BH⁵⁺ at a bond length of 6, lowest δ state: a lower bound from the local energy, built term by term

An electron moves around two fixed nuclei on the z axis: A, of charge 5, at z = −3, and B, of charge 1, at z = 3. The boron nucleus is A, not B. The electron's distances are a from A and b from B. E is the lowest level with angular momentum 2 about the z axis. In atomic units, without the constant Coulomb energy between A and B,
  H = −∇²/2 + V, with V = −5/a − 1/b.
A large variational calculation gives E ≈ −1.54983 (computed), and the continuum for this symmetry starts at 0. The task is to prove a lower bound without a basis set.

Use the prolate spheroidal coordinates λ = (a + b)/6 and μ = (a − b)/6, and let p = λ² − μ², so that λ ≥ 1, −1 ≤ μ ≤ 1 and V = 4μ/(3p) − 2λ/p. The lowest state is unique and has no nodes beyond those that its symmetry forces, so it is χ times a function of λ and μ, where χ = (x + iy)². As ∇²χ = 0, ∇²(χf) = χΔf, where Δf = ∇²f + 2∇χ·∇f/χ. Then
  |∇λ|² = (λ² − 1)/(9p), |∇μ|² = (1 − μ²)/(9p), ∇λ·∇μ = 0, Δλ = 2λ/(3p), Δμ = −2μ/(3p).

The local energy of φ = χ exp(−S) is
  W = Hφ/φ = V + ΔS/2 − |∇S|²/2.
For any state ψ of this form, integration by parts gives ⟨ψ|H − W|ψ⟩ = ∫|∇ψ − ψ∇φ/φ|²/2 ≥ 0, so E ≥ inf W (Barta's inequality). Here S must be finite inside the region. It may have cusps, but no kink across a surface, which would add a delta function to W. W is concave in the coefficients of S, so optimizing them is a convex problem with one constraint for each configuration, and only a few constraints are active. Adding a multiple of f to S changes W at the rate Δf/2 − ∇S·∇f. It can raise the best bound by at most its coefficient times the sum of these rates, weighted by the active constraints' Lagrange multipliers. Limits are for ε → 0⁺. Where W diverges, the constraint is that its leading coefficient is not negative, and the rates are those of that coefficient. The rates use the printed coefficients. Multipliers and optimized values are only computed. The multipliers add up to 1, apart from those where W diverges, and negligible ones are left out. “Proved” means that W ≥ the bound, with its denominators cleared, was verified rigorously for all configurations by Bernstein subdivision. Proved bounds are rounded down, and the gaps and their percentages come from the bounds and E as printed.

Start with S = αλ + βμ, for which
  W = −α²(λ² − 1)/(18p) − β²(1 − μ²)/(18p) + (α − 6)λ/(3p) + (4 − β)μ/(3p).
With β = 4 and α = 6, E ≥ −2 is proved, which leaves a gap of 0.45 to the computed E.
At the optimum, the active constraints are:
  (1) λ = 2, μ = 1 (on the axis, 3.0 from B): W = −α²/18 + 2α/9 − β/9 − 8/9, multiplier 1
  (2) λ = 1, μ = ε − 1 (at A): εW → α/6 + β/6 − 5/3, multiplier 1.7
  (3) λ = 1 + ε, μ = 1 (at B): εW → α/6 − β/6 − 1/3, multiplier 1
Constraint (1) lies on μ = 1, where
  W = −α²/18 + (4 − β)/(3(λ² − 1)) + (α − 6)λ/(3(λ² − 1)).

Each new term comes from a scan of simple ones, with constants sized from the variational wave function. Every candidate in turn is added, with all the coefficients roughly optimized, and one is picked by how much of the gap it closes, with a penalty for a long Δf. The other candidates shown are sampled afterwards, favouring those that gain, but leaving out any that beat it or nearly tie. Pairs of the candidates shown are tried too, though some may be skipped. A pair is kept only if it looks clearly better than those tried that include the term picked and have no tiny coefficient. The search also tries dropping a term that it added earlier, or changing any constant in it. These tries are reported only when they are adopted.

Round 1. About 20 candidates are tried for a term γf, including these:
  f = λ², Δf = 2(7λ² − 1)/(9p). It makes ε²W → −2γ²/9 at λ = 1/ε + 1, μ = 0, so γ = 0.
  f = 1/(1.5 − μ), Δf = (2(1 − μ²)/(1.5 − μ)³ − 6μ/(1.5 − μ)²)/(9p).
  f = μ/λ, Δf = −2(μ/λ³ + 5μ/λ)/(9p).
  f = μ², Δf = 2(1 − 7μ²)/(9p).
One more from the sample is left out, because its weighted sum of rates is unreliable.
With all the coefficients optimized again:
  f | rates at (1), (2), (3) | weighted sum | best γ | bound
  1/(1.5 − μ) | −0.44, 0.027, −0.67 | −1.1 | −1.2 | −1.553
  μ/λ | 0.069, 0.33, −0.33 | 0.3 | no gain (meaning under about 1% of what is left to gain)
  μ² | −0.22, −0.33, −0.33 | −1.1 | −0.51 | −1.569
Keep 1/(1.5 − μ), so that S = αλ + βμ + γ/(1.5 − μ).
With γ = −1.2, β = 5.14 and α = 5.09, E ≥ −1.5533 is proved, which leaves a gap of 0.0035.
At the optimum, the active constraints are:
  (1) λ = 1.34, μ = −0.63 (2.1 from A): multiplier 0.84
  (2) λ = 1.34, μ = −1 (on the axis, 1.0 from A): multiplier 0.16
Constraint (2) lies on μ = −1, where
  W = −α²/18 + (25β + 4γ − 100)/(75(λ² − 1)) + (α − 6)λ/(3(λ² − 1)).

Round 2. About 16 candidates are tried for a term δf, including these:
  f = μ⁴/λ², Δf = 2(2μ²/λ² − μ⁴/λ⁴ − 7μ⁴/λ²)/(3p).
  f = λ². It makes ε²W → −2δ²/9 at λ = 1/ε + 1, μ = 0, so δ = 0.
  f = μ⁶, Δf = 2(5μ⁴ − 11μ⁶)/(3p).
  f = 1/λ, Δf = −2(1/λ³ + 2/λ)/(9p).
  f = ln(0.5 + λ), Δf = (6λ/(0.5 + λ) − (λ² − 1)/(0.5 + λ)²)/(9p).
Two more from the sample are left out, because their weighted sums of rates are unreliable.
With all the coefficients optimized again:
  f | rates at (1), (2) | weighted sum | best δ | bound
  μ⁴/λ² | 0.12, −0.83 | −0.032 | −0.0036 | −1.5531
  μ⁶ | 0.16, −2.5 | −0.27 | −0.0010 | −1.5530
  1/λ | 0.028, 0.048 | 0.031 | 0.082 | −1.5509
  ln(0.5 + λ) | −0.011, −0.019 | −0.012 | −0.29 | −1.5502
Keep ln(0.5 + λ), so that S = αλ + βμ + γ/(1.5 − μ) + δ ln(0.5 + λ).
With δ = −0.29, γ = −1.17, β = 5.1308 and α = 5.25, E ≥ −1.55021 is proved, which leaves a gap of 0.00038.
At the optimum, the active constraints are:
  (1) λ = 1.42, μ = −0.63 (2.4 from A): multiplier 0.974
  (2) λ = 1.4, μ = −1 (on the axis, 1.2 from A): multiplier 0.02
  (3) λ = 1, μ = −0.6 (between A and B, 1.2 from A): multiplier 0.006
  (4) λ = 1, μ = ε − 1 (at A): εW → α/6 + β/6 + 2γ/75 + δ/9 − 5/3, multiplier 0.37
Constraint (3) lies on λ = 1, where
  W = (3α + 2δ − 18)/(9(1 − μ²)) + (4 − β)μ/(3(1 − μ²)) − 4γμ/(3(1 − μ²)(3 − 2μ)²) + 8γ/(9(3 − 2μ)³) − (β + 4γ/(3 − 2μ)²)²/18.

Round 3. Try other constants in the term 1/(1.5 − μ), written as 1/(1 + k − μ):
  k = 0.1: −1.55043
  k = 0.2: −1.55036
  k = 1: −1.55011
  k = 3: −1.55629
Keep k = 1, so that S = αλ + βμ + γ/(2 − μ) + δ ln(0.5 + λ).
With δ = −0.29, γ = −2.145, β = 5.183 and α = 5.2496, E ≥ −1.55012 is proved, which leaves a gap of 0.00029.
At the optimum, the active constraints are:
  (1) λ = 1.42, μ = −0.74 (2.0 from A): multiplier 0.908
  (2) λ = 1, μ = −0.74 (between A and B, 0.78 from A): multiplier 0.09
  (3) λ = 1, μ = 0.9 (between A and B, 0.30 from B): multiplier 0.002

Round 4. About 11 candidates are tried for a term ηf, including these:
  f = μ²/(1 + λ), Δf = (2(1 − 7μ²)/(1 + λ) − 6λμ²/(1 + λ)² + 2μ²(λ² − 1)/(1 + λ)³)/(9p).
  f = μ⁴/λ².
  f = μ⁴, Δf = 4(μ² − 3μ⁴)/(3p).
  f = μ⁶.
With all the coefficients optimized again:
  f | rates at (1), (2), (3) | weighted sum | best η | bound
  μ²/(1 + λ) | 0.023, −0.046, −2.1 | 0.013 | 0.0029 | −1.550082
  μ⁴/λ² | 0.087, −0.079, −7.5 | 0.057 | 0.00025 | −1.550098
  μ⁴ | 0.11, 0.36, −5.2 | 0.12 | 0.00056 | −1.550054
  μ⁶ | 0.15, 0.50, −5.8 | 0.17 | 0.00024 | −1.550074
Keep μ⁴, so that S = αλ + βμ + γ/(2 − μ) + δ ln(0.5 + λ) + ημ⁴.
With η = 0.0006, δ = −0.29, γ = −2.15, β = 5.1852 and α = 5.2495, E ≥ −1.55006 is proved, which leaves a gap of 0.00023.

In all, S = 5.2495λ + 5.1852μ − 2.15/(2 − μ) − 0.29 ln(0.5 + λ) + 0.0006μ⁴
gives E ≥ −1.55006. The gap is 0.051% of the first one, and 0.015% of the binding energy. Optimized, all the terms give −1.55005, and leaving out one that was added earlier would give:
  without 1/(2 − μ): −1.588
  without ln(0.5 + λ): −1.5531